Relaxation rate of a birth–death process with stimulated and spontaneous emission

A count n = 0, 1, 2, … rises by one at rate b(n) = 0.5n(n − 1) + 6(n + 1) (pairwise autocatalysis + stimulated and spontaneous emission) and falls by one at rate d(n) = 2n(n + 5) + 2 min(n, 5) (recombination with an excess partner + service). Bound the generator's gap Δ, with no cut-off on n.

Bounds are rounded outwards (lower ones down, upper ones up), and the constant B in Hardy's inequality is rounded up. Percentages come from the printed bounds.

For any observable f, the differences f(n+1) − f(n) decay under a tridiagonal matrix whose row n is −d(n), a(n) = b(n) + d(n+1), −b(n+1). Constants drop out, so its lowest level is Δ. A positive trial vector with successive ratios v(n) gives Chen's Barta-type bound Δ ≥ inf κ(n), κ = a(n) − d(n)/v(n−1) − b(n+1)v(n).
With v = 1, κ = 3n + 6 for n ≥ 5, and runs 8, 11, 14, 17, 20, 21, …. Its least value is at n = 0, so Δ ≥ 8.

From π(n+1)/π(n) = b(n)/d(n+1), the equilibrium π runs 0.597, 0.256, 0.096, 0.034, 0.011, 0.0037, …, with median 0. Hardy's inequality gives Δ ≥ 1/(4B), where B is the largest product of a tail's probability and the resistance Σ1/(πb) between it and the median. From the unrounded π, the largest is 0.403 × 0.279 for n ≥ 1. So Δ ≥ 1/(4 × 0.113) ≥ 2.21.

To force κ ≥ x, take p(n) = b(n+1)v(n) from the pivots p(n) = a(n) − x − b(n)d(n)/p(n−1):
n | b | d | a | p at x = 10.7, rounded down | at 10.8, up
0 | 6 | 0 | 20 | 9.3 | 9.2
1 | 12 | 14 | 44 | 15.2 | 15
2 | 19 | 32 | 73 | 22.3 | 21.7
3 | 27 | 54 | 107 | 30.9 | 29.1
4 | 36 | 80 | 146 | 42 | 36.3
5 | 46 | 110 | 188 | 56.8 | 37.9
6 | 57 | 142 | 235 | 81.8 | 10.7
7 | 69 | 178 | 287 | – | −871
As p(6) ≥ b(7), continue with v = 1. Then κ(7 + j) − 10.7 ≥ 3j + 16.3 ≥ 0, so Δ ≥ 10.7. The pivot −871 shows that a finite block has a level at or below 10.8, so Δ ≤ 10.8.

The same two tests, with x optimized:
pivots kept | tail v | Δ ≥ | Δ ≤ | width over the best upper bound | seconds
2 | 1 | 9.29 | 14.4 | 48% | 0.03
4 | 1 | 10.49 | 11.39 | 8.4% | 0.03
6 | 1 | 10.711 | 10.85 | 1.3% | 0.03
7 | 1 | 10.730 | 10.780 | 0.47% | 0.03
9 | 1 | 10.7397 | 10.7457 | 0.056% | 0.03
11 | 1 | 10.7406 | 10.7414 | 0.0074% | 0.03
13 | 1 | 10.7407 | 10.7409 | 0.0019% | 0.03

So 10.7407 ≤ Δ ≤ 10.7409, a width of 0.0019% of the upper bound. Hardy reaches 21% of that bound, and v = 1 reaches 74%. The test function n has ⟨b⟩/Var n ≈ 10.1/0.904, about 1.04 times that bound (uncertified).